Building the Kantorovich potential of three electrons on 11 sites of a square lattice

A finite lattice model has three electrons, at most two per site. The sites are A (2,0), B (2,1), C (3,1), D (4,1), E (1,2), F (2,2), G (3,2), H (0,3), J (1,3), K (2,3), L (3,3):

      A
      B C D
    E F G
  H J K L

The softened Coulomb pair energy 120/√(r² + 2) is rounded to w = 69, 60, 49, 45, 38, 36, 35, 31, 26 at squared distances r² = 1, 2, 4, 5, 8, 9, 10, 13, 20. A pair on one site has w = 85. The mean occupations are ρ = A 0.15, B 0.15, C 0.4, D 0.3, E 0.3, F 0.1, G 0.4, H 0.4, J 0.35, K 0.1, L 0.35. A plan is a mixture of configurations (lists of occupied sites) with these means, and V is the least mean repulsion of any plan. No quantum state with these occupations has less.

The pair energies are
   A  B  C  D  E  F  G  H  J  K  L
A 85 69 60 45 45 49 45 31 35 36 35
B    85 69 49 60 69 60 38 45 49 45
C       85 69 45 60 69 31 38 45 49
D          85 35 45 60 26 31 38 45
E             85 69 49 60 69 60 45
F                85 69 45 60 69 60
G                   85 35 45 60 69
H                      85 69 49 36
J                         85 69 49
K                            85 69
L                               85

Given any potential u on the sites, call a configuration's repulsion minus its sum of u its net energy. If c is the lowest of the 275 net energies, averaging gives V ≥ c + Σ u_i ρ_i. Start from u = 0. The lowest configurations are ADH, AHL, so V ≥ c = 45 + 31 + 26 = 102.

If every lowest configuration has at most k electrons in a set S, but ρ(S) > k, raising u on S by δ gains δ(ρ(S) − k), until a fuller configuration ties. Each step scans many sets for an S with a large gain. It lists the configurations that are lowest, then one that ties with them soonest and its present net energy. A site written twice counts double, and is raised by 2δ.
1. S = BCEFGJK has ρ = 1.8 but gets none from ADH, AHL. ADJ has 1 there, at 111, so δ = 9. Now u = (0, 9, 9, 0, 9, 9, 9, 0, 9, 9, 0), c = 102, V ≥ 118.2.
2. S = BCEFGJKL has ρ = 2.15 but gets at most 1 from ADH, ADJ, AGH, AHL. AGJ has 2 there, at 125 − 9 − 9 = 107, so δ = 5. Now u = (0, 14, 14, 0, 14, 14, 14, 0, 14, 14, 5), c = 97, V ≥ 123.95.
3. S = CDEG has ρ = 1.4 but gets at most 1 from ADJ, AGH, AGJ, AHL, BDJ, CHK, CHL. DEK has 2 there, at 133 − 14 − 14 = 105, so δ = 8. Now u = (0, 14, 22, 8, 22, 14, 22, 0, 14, 14, 5), c = 89, V ≥ 127.15.
4. S = BEFGHJKL has ρ = 2.15 but gets at most 2 from ADJ, AGH, AGJ, BDJ, CHK, CHL, DEK. BGH has 3 there, at 133 − 14 − 22 = 97, so δ = 8. Now u = (0, 22, 22, 8, 30, 22, 30, 8, 22, 22, 13), c = 73, V ≥ 128.35.
5. S = F has ρ = 0.1 but gets none from AGH, AGJ, BDJ, BGH, CHK, CHL, DEK. DFH has 1 there, at 116 − 8 − 22 − 8 = 78, so δ = 5. Now u = (0, 22, 22, 8, 30, 27, 30, 8, 22, 22, 13), c = 73, V ≥ 128.85.
6. S = CDEGHJ has ρ = 2.15 but gets 2 from AGH, AGJ, BDJ, BGH, CHK, CHL, DEK, DFH. CGH has 3 there, at 135 − 22 − 30 − 8 = 75, so δ = 2. Now u = (0, 22, 24, 10, 32, 27, 32, 10, 24, 22, 13), c = 69, V ≥ 129.15.
7. S = EFGL has ρ = 1.15 but gets at most 1 from AGH, AGJ, BDJ, BGH, CGH, CHK, CHL, DEH, DEJ, DEK, DFH, DGH. CEL has 2 there, at 139 − 24 − 32 − 13 = 70, so δ = 1. Now u = (0, 22, 24, 10, 33, 28, 33, 10, 24, 22, 14), c = 68, V ≥ 129.3.
8. S = BCDFGJKL has ρ = 2.15 but gets at most 2 from AGH, AGJ, BGH, CEL, CGH, CHL, DEG, DEH, DEJ, DEK, DEL, DFH, DGH, EGH. BDJ has 3 there, at 125 − 22 − 10 − 24 = 69, so δ = 1. Now u = (0, 23, 25, 11, 33, 29, 34, 10, 25, 23, 15), c = 66, V ≥ 129.45.
9. S = BCEFFGHJJKKL has ρ = 3.1 but gets at most 3 from AGJ, BDJ, BGH, CEL, CGH, CHL, DEG, DEJ, DEK, DEL, DFH, DGH, DGJ. CHK has 4 there, at 125 − 25 − 10 − 23 = 67, so δ = 1. Now u = (0, 24, 26, 11, 34, 31, 35, 11, 27, 25, 16), c = 63, V ≥ 129.55.
10. S = BEFFGHJJKKLL has ρ = 3.05 but gets at most 3 from AGJ, BDJ, BGH, CEL, CGH, CHK, CHL, DEJ, DEK, DFH, DGJ. BGJ has 4 there, at 150 − 24 − 35 − 27 = 64, so δ = 1. Now u = (0, 25, 26, 11, 35, 33, 36, 12, 29, 27, 18), c = 60, V ≥ 129.6.

The lowest configurations can now be mixed into ρ, and such a plan attains the bound:
probability | configuration | repulsion | sum of u
0.2 | CEL | 45 + 49 + 45 = 139 | 79
0.15 | AGJ | 45 + 35 + 45 = 125 | 65
0.15 | CHL | 31 + 49 + 36 = 116 | 56
0.1 | BGH | 60 + 38 + 35 = 133 | 73
0.1 | DFH | 45 + 26 + 45 = 116 | 56
0.1 | DGJ | 60 + 31 + 45 = 136 | 76
0.05 | BGJ | 60 + 45 + 45 = 150 | 90
0.05 | CHK | 31 + 45 + 49 = 125 | 65
0.05 | DEJ | 35 + 31 + 69 = 135 | 75
0.05 | DEK | 35 + 38 + 60 = 133 | 73
Hence V = 0.2·139 + 0.15·125 + 0.15·116 + 0.1·133 + 0.1·116 + 0.1·136 + 0.05·150 + 0.05·125 + 0.05·135 + 0.05·133 = 129.6, which is 111.58 below the mean field, ½Σ_ij w_ij ρ_i ρ_j = 241.18. Relative to that 111.58, the gap was 25% initially, 5.1% after step 2, 0.67% after step 5, 0.13% after step 8 and 0.045% after step 9.